A relativistic kinetic energy with a quartic potential on the line

(a) A particle on the line has H = √(p² + M²) + V with M = 2 and V = 4x⁴ + x²/4 + 9|x| (ħ = c = 1). Enclose its lowest energy E₀.
(b) As in (a), with V = 4x⁴ + 2x² + 9|x|.

Bounds are rounded outwards (lower ones down, upper ones up). Gaps and percentages come from the rounded numbers as printed.

(a) As e^(−t|p|) preserves positivity, Barta's |p| ≥ (|p|φ)/φ holds for φ > 0. On the Poisson kernel b(b² + x²)^(−1), |p| acts as −∂/∂b. Take x > 0, since all terms are even. By Cauchy–Schwarz, √(p² + M²) ≥ k|p| + M√(1 − k²) for 0 ≤ k ≤ 1.

φ = (1/16 + x²)^(−1) gives |p| ≥ (1/4 − 4x²)/(1/16 + x²). With k = 3/5 and U = V + (3/5)((1/4 − 4x²)/(1/16 + x²)),
  (16x² + 1)(U − 9/4) = 64x⁶ + 8x⁴ + 144x³ − 1483x²/20 + 9x + 3/20 = x(x − 1/4)²(64x³ + 32x² + 20x + 152) + (3/5)(x − 1/2)² + x/10 ≥ 0
so E₀ ≥ 9/4 + 8/5 = 77/20 = 3.85.

Upper bound. The state ψ = e^(−a²x²/2) has ⟨H⟩ ≤ √(a²/2 + 4) + 3/a⁴ + 1/(8a²) + 9/(√π·a), by concavity of the root. That is least near a = 3.22, and a = 3 gives E₀ ≤ √34/2 + 1/27 + 1/72 + 3/√π < 4.66.

So 3.85 ≤ E₀ ≤ 4.66, a gap of 33% of the height above M + min V (2.44). Numerically (uncertified) E₀ ≈ 4.438. On the same scale the lower bound misses it by 24%, and the upper by 9.1%.

(b) φ = (1/16 + x²)^(−1) gives |p| ≥ (1/4 − 4x²)/(1/16 + x²). With k = 3/5 and U = V + (3/5)((1/4 − 4x²)/(1/16 + x²)),
  (16x² + 1)(U − 47/20) = 64x⁶ + 36x⁴ + 144x³ − 74x² + 9x + 1/20 = (x − 1/4)²[(x − 3/2)²(64x² + 9088x/135 + 16/45) + 1984x³/27 + 64x²] + 416x⁵/5 ≥ 0
so E₀ ≥ 47/20 + 8/5 = 79/20 = 3.95.

Upper bound. The state ψ = e^(−a²x²/2) has ⟨H⟩ ≤ √(a²/2 + 4) + 3/a⁴ + 1/a² + 9/(√π·a), by concavity of the root. That is least near a = 3.34, and a = 7/2 gives E₀ ≤ 9√2/4 + 48/2401 + 4/49 + 18/(7√π) < 4.74.

So 3.95 ≤ E₀ ≤ 4.74, a gap of 31% of the height above M + min V (2.51). Numerically (uncertified) E₀ ≈ 4.506. On the same scale the lower bound misses it by 22%, and the upper by 9.3%.